A sum of squares for the Ising model in a tilted field on an infinite chain with third-neighbour bonds

Each site has a spin ½ with Pauli matrices X, Y, Z, and a string is a product of these. H is the sum of h over all shifts of the site numbers. Enclose the ground-state energy per site, e₀, for
  (a) h = 2Z₁Z₂ + 2Z₁Z₄ − X₁ − Z₁
  (b) h = Z₁Z₂ + 3Z₁Z₄ − X₁ − 2Z₁
  (c) h = −2Z₁Z₂ − 2Z₁Z₄ − 5X₁ − Z₁

Bounds are rounded outwards (lower ones down, upper ones up). Unless stated otherwise, percentages come from the rounded numbers as printed.

(a) Giving each term its own lowest eigenvalue, e₀ ≥ −6. The aim is to write the energy as a constant plus squares A†A, whose means cannot be negative. H is unchanged by shifts. Average the ground state over them, and write ≃ between operators that then have equal means. In A†A, two strings with real coefficients leave a cross term only if they commute, and a relative factor i reverses that. Take
  A₁ = 6 + 6Z₂Z₃ − 3X₂ − Z₂ − X₃ − Z₃ + iZ₁Y₂
    A₁†A₁ = 85 + 74Z₂Z₃ − 36X₂ − 24Z₂ − 12X₃ − 24Z₃ + 12Z₁X₂Z₃ + 6X₂X₃ + 6X₂Z₃ + 6Z₁Z₂ + 2Z₂X₃ − 2Z₁X₂ ≃ 85 + 80Z₁Z₂ − 48X₁ − 48Z₁ + 12Z₁X₂Z₃ + 6X₁X₂ + 6X₁Z₂
  A₂ = 15X₄ − X₅ − Z₅ − 14iZ₁Y₄ − 2Z₃Z₅
    A₂†A₂ = 427 − 30X₄X₅ − 30X₄Z₅ + 420Z₁Z₄ − 60Z₃X₄Z₅ + 4Z₃ ≃ 427 − 30X₁X₂ − 30X₁Z₂ + 420Z₁Z₄ − 60Z₁X₂Z₃ + 4Z₁
Let W = 5A₁†A₁ + A₂†A₂, and compare it with the energy term by term:
operator | coefficient in W | in 240h
Z₁Z₂ | 5·80 = 400 | 480
Z₁Z₄ | 420 | 480
X₁ | 5·(−48) = −240 | −240
Z₁ | 5·(−48) + 4 = −236 | −240
Z₁X₂Z₃ | 5·12 − 60 = 0 | 0
X₁X₂ | 5·6 − 30 = 0 | 0
X₁Z₂ | 5·6 − 30 = 0 | 0
1 | 5·85 + 427 = 852 | 0
So 240h ≃ W − 852 + 80Z₁Z₂ + 60Z₁Z₄ − 4Z₁. As ⟨W⟩ ≥ 0 and no string's mean exceeds 1 in size, e₀ ≥ (−852 − 80 − 60 − 4)/240 = −4.15.

For an upper bound, start from the state with Z₁ = X₂ = 1, repeated every two sites. With c = cos θ and s = sin θ, U = exp(iθG/2) has U†PU = cP + i·sPG if P anticommutes with G. Apply U, with all its repeats, in turn for
  G = Y₂, c₁ = 3/5, s₁ = −4/5
  G = Y₂Z₃, c₂ = 15/17, s₂ = −8/17
Only products of the fixed strings have nonzero means in the starting state, so ⟨Z₁Z₂⟩ = ⟨Z₁Z₄⟩ = ⟨Z₂Z₃⟩ = ⟨Z₂Z₅⟩ = ⟨Z₂⟩ = s₁c₂ + c₁s₂ = −84/85, ⟨X₁⟩ = 0, ⟨Z₁⟩ = 1, ⟨X₂⟩ = c₁c₂ − s₁s₂ = 13/85. The terms of h and of its shift by 1 give e₀ ≤ [2·(−84/85) + 2·(−84/85) − 1 + 2·(−84/85) + 2·(−84/85) − 13/85 + 84/85]/2 = −343/85 ≤ −4.0352.

Hence −4.15 ≤ e₀ ≤ −4.0352, a gap of 2.8% of the trial energy's depth below the spectrum's mean (at 0). A ring of 12 sites gives −4.064 (uncertified). Of the unrounded lower bound's slack in that ring, in shares rounded to add up, the squares in turn hold 44%, 26%, and the leftover terms 30%.

(b) Term by term, e₀ ≥ −7. Average as before. Take
  A₁ = X₁ − 5X₄ + 5iY₄Z₅
    A₁†A₁ = 51 − 10X₁X₄ + 50Z₄Z₅ ≃ 51 − 10X₁X₄ + 50Z₁Z₂
  A₂ = 8 + 8Z₁Z₄ − 2X₁ − 2Z₁ − X₄ − Z₄
    A₂² = 138 + 132Z₁Z₄ − 32X₁ − 48Z₁ − 16X₄ − 48Z₄ + 4X₁X₄ + 4X₁Z₄ + 4Z₁X₄ ≃ 138 + 132Z₁Z₄ − 48X₁ − 96Z₁ + 4X₁X₄ + 4X₁Z₄ + 4Z₁X₄
Let W = 2A₁†A₁ + 5A₂²:
operator | in W | in 240h
Z₁Z₂ | 2·50 = 100 | 240
Z₁Z₄ | 5·132 = 660 | 720
X₁ | 5·(−48) = −240 | −240
Z₁ | 5·(−96) = −480 | −480
X₁X₄ | 2·(−10) + 5·4 = 0 | 0
X₁Z₄ | 5·4 = 20 | 0
Z₁X₄ | 5·4 = 20 | 0
1 | 2·51 + 5·138 = 792 | 0
So 240h ≃ W − 792 + 140Z₁Z₂ + 60Z₁Z₄ − 20X₁Z₄ − 20Z₁X₄. Thus e₀ ≥ (−792 − 140 − 60 − 20 − 20)/240 = −43/10 = −4.3.

For an upper bound, take the state (unnormalized, with Z = 1 on ↑), repeated every two sites:
  |↑↑⟩ + 7|↓↑⟩ on sites 2 and 5, with ⟨X₂⟩ = 7/25, ⟨Z₂⟩ = ⟨Z₂Z₅⟩ = −24/25, ⟨X₅⟩ = 0, ⟨Z₅⟩ = 1
A term's mean is the product of its parts' means in the blocks. The terms of h and of its shift by 1 give e₀ ≤ [−24/25 + 3·(−24/25) − 2 − 24/25 + 3·(−24/25) − 7/25 − 2·(−24/25)]/2 = −4.02.

Hence −4.3 ≤ e₀ ≤ −4.02, a gap of 7.0% of the trial energy's depth below the spectrum's mean (at 0). A ring of 12 sites gives −4.067. The squares hold 6%, 18%, and the leftover terms 76%.

(c) Term by term, e₀ ≥ −10. Average as before. Take
  A₁ = 9 − 3Z₁Z₂ − 2Z₂Z₅ − 6X₂ − 3Z₂
    A₁² = 139 − 54Z₁Z₂ − 36Z₂Z₅ − 108X₂ − 54Z₂ + 12Z₁Z₅ + 18Z₁ + 12Z₅ ≃ 139 − 54Z₁Z₂ − 36Z₁Z₄ − 108X₁ − 24Z₁ + 12Z₁Z₅
  A₂ = 2 − Z₂Z₅ − X₅ − Z₁Z₅
    A₂² = 7 − 4Z₂Z₅ − 4X₅ − 4Z₁Z₅ + 2Z₁Z₂ ≃ 7 − 4Z₁Z₄ − 4X₁ − 4Z₁Z₅ + 2Z₁Z₂
Let W = A₁² + 3A₂²:
operator | in W | in 24h
Z₁Z₂ | −54 + 3·2 = −48 | −48
Z₁Z₄ | −36 + 3·(−4) = −48 | −48
X₁ | −108 + 3·(−4) = −120 | −120
Z₁ | −24 | −24
Z₁Z₅ | 12 + 3·(−4) = 0 | 0
1 | 139 + 3·7 = 160 | 0
So 24h ≃ W − 160. As ⟨W⟩ ≥ 0, e₀ ≥ −20/3 ≥ −6.6667.

For an upper bound, take the state, repeated every two sites:
  7|↑↑⟩ + 2|↑↓⟩ + 2|↓↑⟩ + |↓↓⟩ on sites 2 and 5, with ⟨X₂⟩ = ⟨X₅⟩ = 16/29, ⟨Z₂⟩ = ⟨Z₅⟩ = 24/29, ⟨Z₂Z₅⟩ = 21/29
The terms of h and of its shift by 1 give e₀ ≤ [−2·(24/29)·(24/29) − 2·(24/29)·(24/29) − 5·(16/29) − 24/29 − 2·(24/29)·(24/29) − 2·(21/29) − 5·(16/29) − 24/29]/2 = −5353/841 ≤ −6.3650.

Hence −6.6667 ≤ e₀ ≤ −6.3650, a gap of 4.7% of the trial energy's depth below the spectrum's mean (at 0). A ring of 12 sites gives −6.401. The squares hold 69%, 31%.